Quantum Max Cut on a 4-regular graph with 10 vertices and 20 edges, with weights

On 10 qubits, hᵢⱼ = (1 − SWAPᵢⱼ)/2 projects on a singlet. Bound the top eigenvalue λ of Σ w hᵢⱼ over the 20 edges:
w = 3 on 4–10
w = 2 on 1–2, 1–3, 2–3, 3–4, 3–10, 4–5, 5–8, 6–7, 6–9, 7–8, 9–10
w = 1 on 1–7, 1–9, 2–5, 2–7, 4–6, 5–6, 8–9, 8–10

Bounds are rounded outwards (lower ones down, upper ones up). Percentages come from the printed bounds, and the share of λ that the matching achieves is rounded down.

Any state's score bounds λ from below. A maximum cut, {1,2,4,6,8,10} | {3,5,7,9}, misses 1–2, 4–6, 4–10, 8–10, and scores 26/2 as a product state. Singlets on the matching 1–3, 2–5, 4–10, 6–9, 7–8 leave 1/4 on the other edges, and score 10 + 23/4 = 15.75.

From above, a star of d edges has Σh ≤ (d+1)/2, so the positive parts of 2⟨h⟩ − 1 form a fractional matching. Its dual, yᵢ + yⱼ ≥ w with y = 3/2 on {4,6,8,10}, 1 on {1,2,3} and 1/2 on {5,7,9}, gives λ ≤ (33 + 10.5)/2 = 21.75.

Squares of Hermitian operators are nonnegative, and expand by h² = h and {hᵢⱼ, hᵢₖ} = (hᵢⱼ + hᵢₖ − hⱼₖ)/2. Images are under (1 2)(4 10)(5 9)(6 8).
  (2 − (h₄,₅ + h₄,₆ + h₄,₁₀))² = 4 − 2(h₄,₅ + h₄,₆ + h₄,₁₀) − 0.5(h₅,₆ + h₅,₁₀ + h₆,₁₀), weight 39, 2 images
  (3 − 2(h₄,₅ + h₄,₁₀) − h₄,₆)² = 9 − 5(h₄,₅ + h₄,₁₀) − 3h₄,₆ − (h₅,₆ + h₆,₁₀) − 2h₅,₁₀, weight 3, 2 images
  (3 − (h₄,₆ + h₆,₇) − 2h₆,₉)² = 9 − 3.5(h₄,₆ + h₆,₇) − 6h₆,₉ − 0.5h₄,₇ − (h₄,₉ + h₇,₉), weight 1, 2 images
  (6 − 2h₄,₆ − h₅,₆ − 3(h₆,₇ + h₆,₉))² = 36 − 13h₄,₆ − 7h₅,₆ − 18(h₆,₇ + h₆,₉) − h₄,₅ − 3(h₄,₇ + h₄,₉) − 1.5(h₅,₇ + h₅,₉) − 4.5h₇,₉, weight 5, 2 images
  (10 − 3(h₁,₇ + h₂,₇) − 5(h₆,₇ + h₇,₈))² = 100 − 31.5(h₁,₇ + h₂,₇) − 47.5(h₆,₇ + h₇,₈) − 4.5h₁,₂ − 7.5(h₁,₆ + h₁,₈ + h₂,₆ + h₂,₈) − 12.5h₆,₈, weight 6
  (9 − 3h₁,₉ − 5(h₆,₉ + h₉,₁₀) − 2h₈,₉)² = 81 − 27h₁,₉ − 40(h₆,₉ + h₉,₁₀) − 19h₈,₉ − 7.5(h₁,₆ + h₁,₁₀) − 3h₁,₈ − 5(h₆,₈ + h₈,₁₀) − 12.5h₆,₁₀, weight 7, 2 images
  (3 − 2(h₁,₂ + h₁,₃ + h₂,₃))² = 9 − 6(h₁,₂ + h₁,₃ + h₂,₃), weight 63
  (3 − 2(h₃,₄ + h₃,₁₀ + h₄,₁₀))² = 9 − 6(h₃,₄ + h₃,₁₀ + h₄,₁₀), weight 63
The weighted sum is ≥ 0, with constant 2×39×4 + 2×3×9 + 2×9 + 2×5×36 + 6×100 + 2×7×81 + 63×9 + 63×9 = 3612. Dropping non-edges, each coefficient of −h should reach 189w:
  1–2: 6×4.5 + 63×6 = 405
  1–3, 2–3: 63×6 = 378
  1–7, 2–7: 6×31.5 = 189
  1–9, 2–5: 7×27 = 189
  3–4, 3–10: 63×6 = 378
  4–5, 9–10: 39×2 + 3×5 + 5×1 + 7×40 = 378
  4–6, 8–10: 39×2 + 3×3 + 3.5 + 5×13 + 7×5 = 190.5
  4–10: 2×39×2 + 2×3×5 + 63×6 = 564, short by 3
  5–6, 8–9: 39×0.5 + 3×1 + 5×7 + 7×19 = 190.5
  5–8, 6–9: 6 + 5×18 + 7×40 = 376, short by 2 each
  6–7, 7–8: 3.5 + 5×18 + 6×47.5 = 378.5
Since h ≤ 1, λ ≤ (3612 + 7)/189 < 19.1482.

Diagonalization certifies 17.89322 ≤ λ ≤ 17.89323. Measured from the lower end, the stars are 22% off and these squares 7.0%. At level k of a hierarchy, a semidefinite program finds the best sum of squares of degree-k polynomials in Paulis or swaps:
  Pauli level 1 (25 moments): λ ≤ 24.7208, 38% off
  swap level 1 (351 moments): λ ≤ 18.2042, 1.7% off
  Pauli level 2 (351 moments, 0.2 s): λ ≤ 18.0076, 0.64% off
  swap level 1 plus products of two edges (1888 moments, 5 s): λ ≤ 17.89323, <0.001% off

Uncertified ⟨h⟩ at swap level 1 (in brackets, the top eigenstate), for one edge of each symmetry class: 0.18 (0.05) on 1–2, 0.66 (0.72) on 1–3, 0.52 (0.58) on 1–7, 0.60 (0.59) on 1–9, 0.33 (0.26) on 3–4, 0.52 (0.40) on 4–5, 0.39 (0.38) on 4–6, 0.81 (0.92) on 4–10, 0.40 (0.44) on 5–6, 0.74 (0.78) on 5–8, 0.65 (0.61) on 6–7. The relaxation puts 7.581 on the 21 pairs within {4…10}, where a total spin ≥ 1/2 allows (7 − 1)(7 + 3)/8 = 7.5. That constraint alone gives 18.1766, closing 9% of the gap.

Total spin 5 scores 0. For each lower total spin S, the top eigenvalue, and its bound from swap level 1 with ⟨hS²⟩ = S(S+1)⟨h⟩ imposed:
  S = 4, irrep [9,1], dimension 10 − 1 = 9: x/2 ≈ 6.003, where x⁴ − 31x³ + 345x² − 1638x + 2807 = 0; bound 6.037
  S = 3, irrep [8,2], dimension 45 − 10 = 35: 10.648; bound 11.145
  S = 2, irrep [7,3], dimension 120 − 45 = 75: 14.306; bound 14.971
  S = 1, irrep [6,4], dimension 210 − 120 = 90: 16.807; bound 17.384
  S = 0, irrep [5,5], dimension 252 − 210 = 42: 17.893; bound 18.088
Only S = 0 has a bound reaching λ.

By the printed squares alone, the matching achieves 15.75/19.1482 ≥ 82.2% of λ.